The Hartree–Fock weight in thioacetamide, from energy moments

Thioacetamide, C₂H₅NS, has the SMILES CC(N)=S, whose order numbers its heavy atoms. The conformer taken has these (x, y, z) in Å and their images under x → −x: C1 (0, −0.55, 0.96), C2 (0, 0.58, −0.04), N3 (0, 0.19, −1.33), S4 (0, 2.15, 0.39), H on C1 (0, −1.54, 0.48), H on C1 (−0.88, −0.47, 1.60), H on N3 (0, −0.78, −1.60), H on N3 (0, 0.89, −2.06). Ĥ is the Coulomb Hamiltonian of 24 electrons (16 more are frozen) in 14 orbitals: 8a′² 9a′² 10a′² 11a′² 12a′² 13a′² 2a″² 14a′² 3a″² 15a′² 4a″² 16a′² of Hartree–Fock (RHF) in cc-pVDZ, and the lowest 2 of the 9 virtual combinations closest to the STO-3G space. Its rounded integrals define a finite-basis problem, not the continuum one. Energies are in mEh, with totals counted from E(RHF) = −530.640 Eh. The Fock levels are 8a′ −1266 (52% on N3), 9a′ −1043 (27% on C1), 10a′ −951 (35% on S4), 11a′ −790 (39% on N3), 12a′ −728 (51% on N3), 13a′ −628 (33% on C1), 2a″ −605 (42% on C1), 14a′ −563 (45% on C1), 3a″ −505 (57% on N3), 15a′ −494 (57% on S4), 4a″ −329 (72% on S4), 16a′ −316 (94% on S4), 5a″ 212 (60% on C2) and 17a′ 490 (39% on S4). Percentages are uncertified weights of orbitals on atoms and, below, of vectors in excitations i → a of the RHF determinant (only the largest are listed).

ψ is the lowest of 1665 ¹A′ states (in Cs), with energy E₀. Bound w = |⟨Φ|ψ⟩|², for the RHF determinant Φ, from its Lanczos coefficients a_k (diagonal) and b_k, which encode its energy moments, and a sharp floor under the second level. Bounds are rounded outwards. Widths are taken from the printed bounds; other table entries, intermediate steps and diagnostics use unrounded values.

As exceptions, (V/D)², the share of the variance and the share of the slack come from the printed numbers.

The second ¹A′ level (87% 4a″ → 5a″), rounded down, is β = 254. A verified Cholesky factorization of Ĥ − β plus a rank-one term proves that only ψ lies below it (this step needs the whole matrix, and is not timed below). So w is Φ's whole weight below 254. These are the heaviest excitations in ψ, each with the norm V and mean energy D of its part of ĤΦ, and the first-order weight (V/D)² (all uncertified):
excitation | coupling V | energy D | (V/D)² | weight in ψ
4a″² → 5a″² | 72 | 719 | 0.010 | 0.0082
15a′ 4a″ → 5a″ 17a′ | 82 | 1109 | 0.0055 | 0.0047
3a″² → 5a″² | 59 | 1026 | 0.0033 | 0.0026
4a″ → 5a″ | 0 | – | 0 | 0.0020
2a″ 3a″ → 5a″² | 44 | 1199 | 0.0013 | 0.0016

Their V² make up 39% of the variance, b₁² = 210.36². With a₁ = 0, Cantelli's inequality gives w ≥ 254²/(254² + 210.36²) ≈ 0.593. Next, a₂ = 1593.50, so the Ritz values are 796.75 ∓ √(796.75² + 210.36²) = −27.30 and 1620.80. As E₀ is below the first, averaging (Ĥ − 1620.80)² in Φ gives w ≤ (210.36² + 1620.80²)/1648.10² ≈ 0.984 (Gauss). For the other side, the pivots of the Lanczos matrix minus β start from d₁ = −254, with d₂ = 1593.50 − 254 + 210.36²/254 = 1513.7. Closing the chain with a* = β + b₂²/d₂ = 254 + 645.66²/1513.7 = 529.4 makes β an eigenvalue, with the levels −48.1, 254 and 1917 (Gauss–Radau) and the lowest eigenvector (1, −0.2287, 0.2557). No spectrum with these moments has less weight below β (Chebyshev–Markov–Stieltjes), so w ≥ 1/(1 + 0.2287² + 0.2557²) ≈ 0.894.

Repeating this for 10 steps (10 ms to find a_k and b_k), the lowest levels also enclose E₀ (Lehmann, Ritz). The last column uses the uncertified w = 0.96995:
k | a_k | b_k | d_k | a* | E₀ ≥ | E₀ ≤ | w ≥ | w ≤ | width/(1 − w)
1 | 0 | 210 | −254 | 80 | −174.3 | 0 | 0.593 | 1 | 14
2 | 1593 | 646 | 1514 | 529 | −48.2 | −27.3 | 0.894 | 0.984 | 3.0
3 | 2120 | 968 | 1591 | 842 | −35.6 | −30.9 | 0.951 | 0.977 | 0.87
4 | 2602 | 1463 | 1760 | 1470 | −33.4 | −31.7 | 0.963 | 0.975 | 0.40
5 | 3125 | 1537 | 1655 | 1681 | −32.82 | −32.14 | 0.9676 | 0.9729 | 0.18
6 | 3012 | 1378 | 1331 | 1680 | −32.65 | −32.35 | 0.9690 | 0.9717 | 0.090
7 | 2873 | 1394 | 1193 | 1882 | −32.59 | −32.46 | 0.9695 | 0.9709 | 0.047
8 | 3391 | 1562 | 1509 | 1872 | −32.563 | −32.512 | 0.96976 | 0.97039 | 0.021
9 | 3163 | 1421 | 1291 | 1819 | −32.554 | −32.532 | 0.96987 | 0.97016 | 0.0097
10 | 3118 | 1482 | 1299 | 1946 | −32.5499 | −32.5413 | 0.96991 | 0.97005 | 0.0047

At k = 3, 73% of the slack is in the lower bound, whose spectrum puts 0.031 at 254. The true second level has 0.0042, and the heaviest excited levels have 0.0042 at 254 (87% 4a″ → 5a″), 0.0028 at 414 (87% 3a″ → 5a″) and 0.0023 at 1154 (30% 3a″² → 5a″²), uncertified. Lowering β to 111 or 25 would leave w ≥ 0.896 or 0.643. Knowing E₀ = −32.55 would give Eckart's w ≥ 254/286.55 ≈ 0.886, and Gordon's w ≤ 1/(1 + (32.55/210.36)²) ≈ 0.977, and then [0.959, 0.973] at k = 2, [0.9677, 0.9714] at k = 3 and [0.9692, 0.9706] at k = 4.

Varying C1–C2 (moving its two sides rigidly), with new orbitals each time:
C1–C2 | b₁ | a₂ | b₂ | β | w ≥ (Cantelli) | w at k = 2 | w later | heaviest excitation
1.30 Å | 197 | 1575 | 613 | 252 | 0.620 | [0.908, 0.986] | [0.9717, 0.9763] at k = 5 | 0.69% 4a″² → 5a″²
1.51 Å | 210 | 1593 | 646 | 254 | 0.593 | [0.894, 0.984] | [0.9690, 0.9717] at k = 6 | 0.82% 4a″² → 5a″²
1.80 Å | 224 | 1305 | 516 | 248 | 0.549 | [0.878, 0.973] | [0.9556, 0.9603] at k = 5 | 0.95% 4a″² → 5a″²
2.00 Å | 230 | 1153 | 521 | 229 | 0.498 | [0.835, 0.965] | [0.9409, 0.9439] at k = 6 | 0.94% 4a″² → 5a″²
2.40 Å | 235 | 981 | 570 | 145 | 0.275 | [0.657, 0.951] | [0.8922, 0.8962] at k = 7 | 2.5% 15a′ 16a′ → 17a′²